H₂⁺ at a bond length of 2 in a spheroidal cavity, lowest σu state: a lower bound from the local energy, built term by term

An electron moves around two fixed nuclei on the z axis: A, of charge 1, at z = −1, and B, of charge 1, at z = 1. Its distances are a from A and b from B. A hard wall confines it to a + b ≤ 3. E is the lowest level with angular momentum 0 about the z axis that is odd in z. In atomic units, without the constant Coulomb energy between A and B,
  H = −∇²/2 + V, with V = −1/a − 1/b.
A large variational calculation gives E ≈ 3.03850 (computed). The task is to prove a lower bound without a basis set.

The configurations are |a − b| ≤ 2 ≤ a + b ≤ 3. Let c = (a² + b² − 4)/(2ab), the cosine of the angle between the directions to A and B. Also z = (a² − b²)/4. The lowest state is unique and has no nodes beyond those that its symmetry forces, so it is χ times a function of a and b that is symmetric in a and b, where χ = z. As ∇²χ = 0, ∇²(χf) = χΔf, where Δf = ∇²f + 2∇χ·∇f/χ. Then
  |∇a|² = 1, |∇b|² = 1, ∇a·∇b = c, Δa = 2/(az) + 4/a, Δb = 4/b − 2/(bz).

The local energy of φ = χ exp(−S) is
  W = Hφ/φ = V + ΔS/2 − |∇S|²/2.
For any state ψ of this form, integration by parts gives ⟨ψ|H − W|ψ⟩ = ∫|∇ψ − ψ∇φ/φ|²/2 ≥ 0, so E ≥ inf W (Barta's inequality). Here S must be finite inside the region. It may have cusps, but no kink across a surface, which would add a delta function to W. W is concave in the coefficients of S, so optimizing them is a convex problem with one constraint for each configuration, and only a few constraints are active. Adding a multiple of f to S changes W at the rate Δf/2 − ∇S·∇f. It can raise the best bound by at most its coefficient times the sum of these rates, weighted by the active constraints' Lagrange multipliers. Limits are for ε → 0⁺. Where W diverges, the constraint is that its leading coefficient is not negative, and the rates are those of that coefficient. The rates use the printed coefficients. Multipliers and optimized values are only computed. The multipliers add up to 1, apart from those where W diverges, and negligible ones are left out. “Proved” means that W ≥ the bound, with its denominators cleared, was verified rigorously for all configurations by Bernstein subdivision. Proved bounds are rounded down, and the gaps and their percentages come from the bounds and E as printed.

Start with S = α(a + b) + β ln(3 − a − b), for which
  W = α/(az) − α/(bz) + (2α − 1)/a + (2α − 1)/b − β/(az(3 − a − b)) + β/(bz(3 − a − b)) − 2β/(a(3 − a − b)) − 2β/(b(3 − a − b)) − β/(3 − a − b)² − βc/(3 − a − b)² − (α − β/(3 − a − b))² − c(α − β/(3 − a − b))².
With β = −1 and α = 0.8, E ≥ 1.6 is proved, which leaves a gap of 1.4 to the computed E.
At the optimum, the active constraints are:
  (1) a = 1.17, b = 1.17 (in the midplane): multiplier 0.88
  (2) a = 1, b = 1 (between A and B, in the midplane): W = 2α − 2β − 2, multiplier 0.12
  (3) a = 2.5 − ε, b = 0.5 − ε (at the wall, on the axis, on the side of B): ε²W → −β²/2 − β/2, multiplier 1.8

Each new term comes from a scan of simple ones, with constants sized from the variational wave function. Every candidate in turn is added, with all the coefficients roughly optimized, and one is picked by how much of the gap it closes, with a penalty for a long Δf. The other candidates shown are sampled afterwards, favouring those that gain, but leaving out any that beat it or nearly tie. Pairs of the candidates shown are tried too, though some may be skipped. A pair is kept only if it looks clearly better than those tried that include the term picked and have no tiny coefficient. The search also tries dropping a term that it added earlier, or changing any constant in it. These tries are reported only when they are adopted.

Round 1. About 40 candidates are tried for a term γf, including these:
  f = ln(5 + a²) + ln(5 + b²), Δf = 4/(z(5 + a²)) + 10/(5 + a²) − 4a²/(5 + a²)² − 4/(z(5 + b²)) + 10/(5 + b²) − 4b²/(5 + b²)².
  f = (a − b)²/(5 + (a − b)²), Δf = 10(60 − 29a² + 58ab − 29b² − a⁴ + 4a³b − 6a²b² + 4ab³ − b⁴)/(ab(5 + a² − 2ab + b²)³).
  f = ln(10 + a² + b²), Δf = 12(18 + a² + b²)/(10 + a² + b²)².
  f = a²/(2 + a²) + b²/(2 + b²), Δf = 4/(z(2 + a²)) + 10/(2 + a²) − 4a²/(z(2 + a²)²) − 18a²/(2 + a²)² + 8a⁴/(2 + a²)³ − 4/(z(2 + b²)) + 10/(2 + b²) + 4b²/(z(2 + b²)²) − 18b²/(2 + b²)² + 8b⁴/(2 + b²)³.
  f = b/(3 + a) + a/(3 + b), Δf = −2/(bz(3 + a)) + 4/(b(3 + a)) − 2b/(az(3 + a)²) − 4b/(a(3 + a)²) − 2c/(3 + a)² + 2b/(3 + a)³ + 2/(az(3 + b)) + 4/(a(3 + b)) + 2a/(bz(3 + b)²) − 4a/(b(3 + b)²) − 2c/(3 + b)² + 2a/(3 + b)³.
  f = a²/(0.5 + a²) + b²/(0.5 + b²), Δf = 4/(z(0.5 + a²)) + 10/(0.5 + a²) − 4a²/(z(0.5 + a²)²) − 18a²/(0.5 + a²)² + 8a⁴/(0.5 + a²)³ − 4/(z(0.5 + b²)) + 10/(0.5 + b²) + 4b²/(z(0.5 + b²)²) − 18b²/(0.5 + b²)² + 8b⁴/(0.5 + b²)³.
With all the coefficients optimized again:
  f | rates at (1), (2), (3) | weighted sum | best γ | bound
  ln(5 + a²) + ln(5 + b²) | 0.32, 1.3, 0 | 0.44 | 1.9 | 2.48
  (a − b)²/(5 + (a − b)²) | 1.8, 2.4, 0 | 1.9 | 1.0 | 2.47
  ln(10 + a² + b²) | 0.31, 0.83, 0 | 0.37 | 3.6 | 2.83
  a²/(2 + a²) + b²/(2 + b²) | −0.68, 0.44, 0 | −0.55 | −1.1 | 2.02
  b/(3 + a) + a/(3 + b) | 0.24, 0.84, 0 | 0.31 | 3.5 | 2.73
  a²/(0.5 + a²) + b²/(0.5 + b²) | −1.5, −1.3, 0 | −1.5 | −0.55 | 2.31
Keep ln(10 + a² + b²), so that S = α(a + b) + β ln(3 − a − b) + γ ln(10 + a² + b²).
With γ = 3.7, β = −1 and α = 0.102, E ≥ 2.83 is proved, which leaves a gap of 0.21.
At the optimum, the active constraints are:
  (1) a = 1.66, b = 0.94 (on the side of B): multiplier 0.56
  (2) a = 1.74, b = 0.26 (between A and B, on the side of B): multiplier 0.44
  (3) a = 2.5 − ε, b = 0.5 − ε (at the wall, on the axis, on the side of B): ε²W → −β²/2 − β/2, multiplier 0.38
Constraint (2) lies on a = 1 + 0.5ℓ, b = 1 − 0.5ℓ for some ℓ, where
  W = 10γ/(12 + 0.5ℓ²) − γ(2 + ℓ)²/(2(12 + 0.5ℓ²)²) + γ(4 − ℓ²)/(12 + 0.5ℓ²)² − γ(2 − ℓ)²/(2(12 + 0.5ℓ²)²) + 4(α − β)/(ℓ(2 + ℓ)) + 2(2α − 2β − 1)/(2 + ℓ) + 4(β − α)/(ℓ(2 − ℓ)) + 2(2α − 2β − 1)/(2 − ℓ) − (γ(2 + ℓ)/(12 + 0.5ℓ²) − γ(2 − ℓ)/(12 + 0.5ℓ²))²/2.

Round 2. About 40 candidates are tried for a term δf, including these:
  f = (a + b)², Δf = −4a/(bz) + 4b/(az) + 20 + 8a/b + 8b/a + 4c.
  f = 1/(a + b), Δf = −2/(ab(a + b)).
  f = ln(a² + b²), Δf = 4(4 + 3a² + 3b²)/(a² + b²)².
  f = a²/(5 + a²) + b²/(5 + b²), Δf = 4/(z(5 + a²)) + 10/(5 + a²) − 4a²/(z(5 + a²)²) − 18a²/(5 + a²)² + 8a⁴/(5 + a²)³ − 4/(z(5 + b²)) + 10/(5 + b²) + 4b²/(z(5 + b²)²) − 18b²/(5 + b²)² + 8b⁴/(5 + b²)³.
  f = (a − b)⁶, Δf = 6(28 − 9a² + 18ab − 9b²)(a − b)⁴/(ab).
With all the coefficients optimized again:
  f | rates at (1), (2), (3) | weighted sum | best δ | bound
  (a + b)² | −16.4, 17.7, 0 | −1.4 | −0.016 | 2.843
  1/(a + b) | 0.62, −1.1, 0 | −0.14 | −0.23 | 2.850
  ln(a² + b²) | −2.0, 2.0, 0 | −0.24 | −0.26 | 2.873
  a²/(5 + a²) + b²/(5 + b²) | −0.93, 0.78, 0 | −0.18 | −0.33 | 2.853
  (a − b)⁶ | 12, 190, 0 | 90 | 0.00054 | 2.876
Keep (a − b)⁶, so that S = α(a + b) + β ln(3 − a − b) + γ ln(10 + a² + b²) + δ(a − b)⁶.
With δ = 0.00054, γ = 3.58, β = −1 and α = 0.104, E ≥ 2.874 is proved, which leaves a gap of 0.16.
At the optimum, the active constraints are:
  (1) a = 1.61, b = 0.93 (on the side of B): multiplier 0.69
  (2) a = 1.75, b = 0.25 (between A and B, on the side of B): multiplier 0.31
  (3) a = 2.5 − ε, b = 0.5 − ε (at the wall, on the axis, on the side of B): ε²W → −β²/2 − β/2, multiplier 1.2
  (4) a = 2 + ε, b = ε (at B): εW → α − β − 192δ − 1, multiplier 0.34

Round 3. Try other constants in the term ln(10 + a² + b²), written as ln(k + a² + b²):
  k = 2: 2.721
  k = 5: 2.815
  k = 30: 2.920
  k = 50: 2.927
Keep k = 50, so that S = α(a + b) + β ln(3 − a − b) + γ ln(50 + a² + b²) + δ(a − b)⁶.
With δ = 0.0005, γ = 14.8, β = −0.99 and α = 0.106, E ≥ 2.924 is proved, which leaves a gap of 0.11.
At the optimum, the active constraints are:
  (1) a = 1.74, b = 0.87 (on the side of B): multiplier 0.53
  (2) a = 1.65, b = 0.35 (between A and B, on the side of B): multiplier 0.47
  (3) a = 2 + ε, b = ε (at B): εW → α − β − 192δ − 1, multiplier 0.45

Round 4. About 40 candidates are tried for a term ηf, including these:
  f = ab/(5 + a + b).
  f = 1/(a + b).
  f = (a − b)⁴, Δf = 4(20 − 7a² + 14ab − 7b²)(a − b)²/(ab).
  f = ln(0.3 + ab), Δf = −10(36 − 15a² + 80ab − 15b² − 30a³b − 30ab³)/(ab(3 + 10ab)²).
  f = ab, Δf = −2a/(bz) + 2b/(az) + 4a/b + 4b/a + 2c.
  f = (a + b)².
With all the coefficients optimized again:
  f | rates at (1), (2), (3) | weighted sum | best η | bound
  ab/(5 + a + b) | −0.68, 0.37, 0.29 | −0.056 | −0.75 | 2.960
  1/(a + b) | 0.66, −0.87, −0.25 | −0.17 | −0.44 | 2.980
  (a − b)⁴ | 13, 35, −32 | 8.9 | 0.0018 | 2.938
  ln(0.3 + ab) | −3.7, 2.2, 6.7 | 2.1 | 0.012 | 2.948
  ab | −5.6, 2.9, 2 | −0.71 | −0.076 | 2.969
  (a + b)² | −18, 14, 4 | −1.2 | −0.035 | 2.966
Keep 1/(a + b), so that S = α(a + b) + β ln(3 − a − b) + γ ln(50 + a² + b²) + δ(a − b)⁶ + η/(a + b).
With η = −0.44, δ = 0.00044, γ = 15.5, β = −1 and α = −0.025, E ≥ 2.979 is proved, which leaves a gap of 0.060.
At the optimum, the active constraints are:
  (1) a = 1.81, b = 0.62 (on the side of B): multiplier 0.83
  (2) a = 1.725, b = 0.275 (between A and B, on the side of B): multiplier 0.17
  (3) a = 1.5 − ε, b = 1.5 − ε (at the wall, in the midplane): ε²W → −5β²/18 − 5β/18, multiplier 4.6
  (4) a = 2 + ε, b = ε (at B): εW → α − β − 192δ − η/4 − 1, multiplier 0.47

Round 5. Try other constants in the term ln(50 + a² + b²), written as ln(k + a² + b²):
  k = 10: 2.890
  k = 20: 2.942
  k = 100: 2.994
  k = 300: 3.003
Keep k = 300, so that S = α(a + b) + β ln(3 − a − b) + γ ln(300 + a² + b²) + δ(a − b)⁶ + η/(a + b).
With η = −0.53, δ = 0.00044, γ = 89, β = −1 and α = −0.048, E ≥ 3.002 is proved, which leaves a gap of 0.037.
At the optimum, the active constraints are:
  (1) a = 1.85, b = 0.59 (on the side of B): multiplier 0.8
  (2) a = 1.65, b = 0.35 (between A and B, on the side of B): multiplier 0.2
  (3) a = 1.5 − ε, b = 1.5 − ε (at the wall, in the midplane): ε²W → −5β²/18 − 5β/18, multiplier 4.7
  (4) a = 2 + ε, b = ε (at B): εW → α − β − 192δ − η/4 − 1, multiplier 0.5

Round 6. About 30 candidates are tried for a term ζf, including these:
  f = ln(5 + (a − b)²), Δf = 6(20 − 7a² + 14ab − 7b² − a⁴ + 4a³b − 6a²b² + 4ab³ − b⁴)/(ab(5 + a² − 2ab + b²)²).
  f = ln(0.5 + (a − b)²), Δf = 12(4 + a² − 2ab + b² − 2a⁴ + 8a³b − 12a²b² + 8ab³ − 2b⁴)/(ab(1 + 2a² − 4ab + 2b²)²).
  f = ln(0.3 + a) + ln(0.3 + b), Δf = 2/(az(0.3 + a)) + 4/(a(0.3 + a)) − 1/(0.3 + a)² − 2/(bz(0.3 + b)) + 4/(b(0.3 + b)) − 1/(0.3 + b)².
  f = (a − b)⁴.
One more from the sample is left out, because its weighted sum of rates is unreliable.
With all the coefficients optimized again:
  f | rates at (1), (2), (3), (4) | weighted sum | best ζ | bound
  ln(5 + (a − b)²) | 0.084, 0.0076, 0, −0.44 | −0.15 | −0.14 | 3.025
  ln(0.5 + (a − b)²) | −0.83, −1.9, 0, −0.89 | −1.5 | −0.0050 | 3.010
  ln(0.3 + a) + ln(0.3 + b) | −1.9, 2.6, 0, 3.3 | 0.65 | 0.0026 | 3.005
  (a − b)⁴ | 19, 34, 0, −32 | 6 | 0.0026 | 3.016
Keep ln(5 + (a − b)²), so that S = α(a + b) + β ln(3 − a − b) + γ ln(300 + a² + b²) + δ(a − b)⁶ + η/(a + b) + ζ ln(5 + (a − b)²).
With ζ = −0.144, η = −0.76, δ = 0.000306, γ = 102.6, β = −1 and α = −0.195, E ≥ 3.0251 is proved, which leaves a gap of 0.013.
At the optimum, the active constraints are:
  (1) a = 1.82, b = 0.63 (on the side of B): multiplier 0.517
  (2) a = 1.26, b = 1.26 (in the midplane): multiplier 0.24
  (3) a = 1.84, b = 0.22 (on the side of B): multiplier 0.24
  (4) a = 2.01, b = 0.01 (on the axis, on the side of B): multiplier 0.003
  (5) a = 1.5 − ε, b = 1.5 − ε (at the wall, in the midplane): ε²W → −5β²/18 − 5β/18, multiplier 4.3

Round 7. About 25 candidates are tried for a term κf, including these:
  f = ln(2 + a²) + ln(2 + b²), Δf = 4/(z(2 + a²)) + 10/(2 + a²) − 4a²/(2 + a²)² − 4/(z(2 + b²)) + 10/(2 + b²) − 4b²/(2 + b²)².
  f = ab/(2 + a + b), Δf = −2(12a + 12b + 4a² + 4ab + 4b² − 5a³ − 3a²b − 3ab² − 5b³ − 2a⁴ − 2a³b − 2ab³ − 2b⁴)/(ab(2 + a + b)²(a + b)).
  f = a²/(5 + a²) + b²/(5 + b²).
  f = b/(0.3 + a) + a/(0.3 + b), Δf = −2/(bz(0.3 + a)) + 4/(b(0.3 + a)) − 2b/(az(0.3 + a)²) − 4b/(a(0.3 + a)²) − 2c/(0.3 + a)² + 2b/(0.3 + a)³ + 2/(az(0.3 + b)) + 4/(a(0.3 + b)) + 2a/(bz(0.3 + b)²) − 4a/(b(0.3 + b)²) − 2c/(0.3 + b)² + 2a/(0.3 + b)³.
  f = a/(3 + a) + b/(3 + b), Δf = 2/(az(3 + a)) + 4/(a(3 + a)) − 2/(z(3 + a)²) − 6/(3 + a)² + 2a/(3 + a)³ − 2/(bz(3 + b)) + 4/(b(3 + b)) + 2/(z(3 + b)²) − 6/(3 + b)² + 2b/(3 + b)³.
  f = b/(1 + a) + a/(1 + b), Δf = −2/(bz(1 + a)) + 4/(b(1 + a)) − 2b/(az(1 + a)²) − 4b/(a(1 + a)²) − 2c/(1 + a)² + 2b/(1 + a)³ + 2/(az(1 + b)) + 4/(a(1 + b)) + 2a/(bz(1 + b)²) − 4a/(b(1 + b)²) − 2c/(1 + b)² + 2a/(1 + b)³.
  f = ln(0.5 + (a − b)²).
With all the coefficients optimized again:
  f | rates at (1), (2), (3), (4), (5) | weighted sum | best κ | bound
  ln(2 + a²) + ln(2 + b²) | −0.76, −1.3, 1.5, 0.16, 0 | −0.34 | −0.015 | 3.0299
  ab/(2 + a + b) | −0.48, −0.82, 1.5, 49, 0 | 0.062 | 0.089 | 3.0310
  a²/(5 + a²) + b²/(5 + b²) | −0.32, −0.58, 0.58, 0.075, 0 | −0.17 | −0.029 | 3.0297
  b/(0.3 + a) + a/(0.3 + b) | 3.2, 2.5, −8.7, −1900, 0 | −5.5 | −0.00058 | 3.0272
  a/(3 + a) + b/(3 + b) | −0.39, −0.52, 1.1, 32, 0 | 0.034 | 0.15 | 3.0297
  b/(1 + a) + a/(1 + b) | 0.37, 0.68, −1.7, −160, 0 | −0.53 | −0.0095 | 3.0289
  ln(0.5 + (a − b)²) | −0.49, 15, −4.5, −88, 0 | 2.0 | 0.00043 | 3.0260
Keep ab/(2 + a + b), so that S = α(a + b) + β ln(3 − a − b) + γ ln(300 + a² + b²) + δ(a − b)⁶ + η/(a + b) + ζ ln(5 + (a − b)²) + κab/(2 + a + b).
With κ = 0.09, ζ = −0.154, η = −0.82, δ = 0.000308, γ = 106.9, β = −1 and α = −0.2576, E ≥ 3.0307 is proved, which leaves a gap of 0.0078.
At the optimum, the active constraints are:
  (1) a = 1.75, b = 0.32 (on the side of B): multiplier 0.39
  (2) a = 1.97, b = 0.52 (on the side of B): multiplier 0.25
  (3) a = 1.26, b = 1.26 (in the midplane): multiplier 0.15
  (4) a = 2.23, b = 0.23 (on the axis, on the side of B): multiplier 0.11
  (5) a = 1.01, b = 1.01 (in the midplane): multiplier 0.1
  (6) a = 1.5 − ε, b = 1.5 − ε (at the wall, in the midplane): ε²W → −5β²/18 − 5β/18, multiplier 4.1

Round 8. About 10 candidates are tried for a term νf, including these:
  f = (a − b)²/(2 + (a − b)²), Δf = 4(24 − 14a² + 28ab − 14b² − a⁴ + 4a³b − 6a²b² + 4ab³ − b⁴)/(ab(2 + a² − 2ab + b²)³).
  f = ln(0.3 + ab).
  f = ln(0.3 + a) + ln(0.3 + b).
  f = a²/(0.5 + a²) + b²/(0.5 + b²).
  f = ln(0.5 + a²) + ln(0.5 + b²), Δf = 4/(z(0.5 + a²)) + 10/(0.5 + a²) − 4a²/(0.5 + a²)² − 4/(z(0.5 + b²)) + 10/(0.5 + b²) − 4b²/(0.5 + b²)².
With all the coefficients optimized again:
  f | rates at (1), (2), (3), (4), (5), (6) | weighted sum | best ν | bound
  (a − b)²/(2 + (a − b)²) | −1.0, −0.56, 3.8, −0.87, 5.9, 0 | 0.53 | 0.0059 | 3.0329
  ln(0.3 + ab) | 2.6, −3.1, −2.5, −4.7, −0.79, 0 | −0.73 | no gain (meaning under about 1% of what is left to gain)
  ln(0.3 + a) + ln(0.3 + b) | 2.7, −2.6, −2.3, −3.6, −0.29, 0 | −0.37 | −0.00053 | 3.0311
  a²/(0.5 + a²) + b²/(0.5 + b²) | 2.5, −1.3, −1.7, 0.62, −1.3, 0 | 0.33 | no gain
  ln(0.5 + a²) + ln(0.5 + b²) | 4.1, −2.5, −3.6, −2.0, 1.2, 0 | 0.33 | 0.0013 | 3.0311
Keep (a − b)²/(2 + (a − b)²), so that S = α(a + b) + β ln(3 − a − b) + γ ln(300 + a² + b²) + δ(a − b)⁶ + η/(a + b) + ζ ln(5 + (a − b)²) + κab/(2 + a + b) + ν(a − b)²/(2 + (a − b)²).
With ν = 0.006, κ = 0.095, ζ = −0.19, η = −0.87, δ = 0.000288, γ = 109.9, β = −1 and α = −0.2906, E ≥ 3.0327 is proved, which leaves a gap of 0.0058.

In all, S = −0.2906(a + b) − ln(3 − a − b) + 109.9 ln(300 + a² + b²) + 0.000288(a − b)⁶ − 0.87/(a + b) − 0.19 ln(5 + (a − b)²) + 0.095ab/(2 + a + b) + 0.006(a − b)²/(2 + (a − b)²)
gives E ≥ 3.0327. The gap is 0.40% of the first one. Optimized, all the terms give 3.0329, and leaving out one that was added earlier would give:
  without ln(300 + a² + b²): 2.920
  without (a − b)⁶: 3.0204
  without 1/(a + b): 2.983
  without ln(5 + (a − b)²): 3.018
  without ab/(2 + a + b): 3.0261